Ground-state positivity for a compass model on a graph of six sites and eight bonds

Each site has a spin ½ with Pauli matrices X, Y, Z, and a string is a product of these. Without a trial state, bound ⟨O⟩ from below in every ground state, for
  (a) H = X₁X₂ + Z₁Z₃ + Y₂Y₄ + Z₃Z₅ + 4X₃X₆ + 4X₄X₅ + Z₄Z₆ + 4Y₅Y₆
    O = −Z₁Z₃
  (b) H = −2X₁X₂ − 2X₁X₃ − 2Y₂Y₄ + 3Z₃Z₅ + 3Y₃Y₆ + 3X₄X₅ + 3Z₄Z₆ − 2X₅X₆
    O = −Z₃Z₅

Lower bounds are rounded down. Percentages come from the rounded numbers as printed.

(a) No operator A can lower a ground state's energy E₀, so ⟨A†[H, A]⟩ = ⟨A†(H − E₀)A⟩ ≥ 0. Write Re for the Hermitian part. Take
  A₁ = 6X₁ − iY₁Z₃
    [H, A₁] = 2Z₁X₂Z₃ + 12iY₁Z₃ − 2X₁ − 8Y₁Y₃X₆
    Re(A₁†[H, A₁]) = −24 − 2X₁X₂ − 74Z₁Z₃ − 8X₃X₆
Let W = 13Re(A₁†[H, A₁]), and compare it with O term by term:
operator | coefficient in W | in 962·O
Z₁Z₃ | 13·(−74) = −962 | −962
X₁X₂ | 13·(−2) = −26 | 0
X₃X₆ | 13·(−8) = −104 | 0
1 | 13·(−24) = −312 | 0
So 962·O = W + 312 + 26X₁X₂ + 104X₃X₆. As ⟨W⟩ ≥ 0 and no string's mean exceeds 1 in size, ⟨O⟩ ≥ (312 − 26 − 104)/962 = 7/37 ≥ 0.1891.

Numerically (uncertified) the least mean is 0.364, of which the bound proves 52%.

(b) Squares have nonnegative means in any state. Take
  A₁ = 3X₅ − iZ₃Y₅
    [H, A₁] = 4X₁Y₃Y₅ + 18iZ₃Y₅ − 6X₅ + 6X₃Y₅Y₆ + 6Z₃X₄Z₅ − 4Z₃Z₅X₆
    Re(A₁†[H, A₁]) = −36 + 4X₁X₃ − 60Z₃Z₅ − 6Y₃Y₆ − 6X₄X₅ + 4X₅X₆
  A₂ = 5Y₃ + iX₃Z₅ + 2iX₁Z₃ + 3Y₆ − 2Y₃X₅X₆
    A₂†A₂ = 43 + 10Z₃Z₅ − 20X₁X₃ + 30Y₃Y₆ − 20X₅X₆ + 8X₁X₃X₅X₆
Let W = 5Re(A₁†[H, A₁]) + A₂†A₂:
operator | in W | in 290·O
Z₃Z₅ | 5·(−60) + 10 = −290 | −290
X₁X₃ | 5·4 − 20 = 0 | 0
Y₃Y₆ | 5·(−6) + 30 = 0 | 0
X₄X₅ | 5·(−6) = −30 | 0
X₅X₆ | 5·4 − 20 = 0 | 0
X₁X₃X₅X₆ | 8 | 0
1 | 5·(−36) + 43 = −137 | 0
So 290·O = W + 137 + 30X₄X₅ − 8X₁X₃X₅X₆. Thus ⟨O⟩ ≥ (137 − 30 − 8)/290 = 99/290 ≥ 0.3413.

Numerically the least mean is 0.527, of which the bound proves 65%.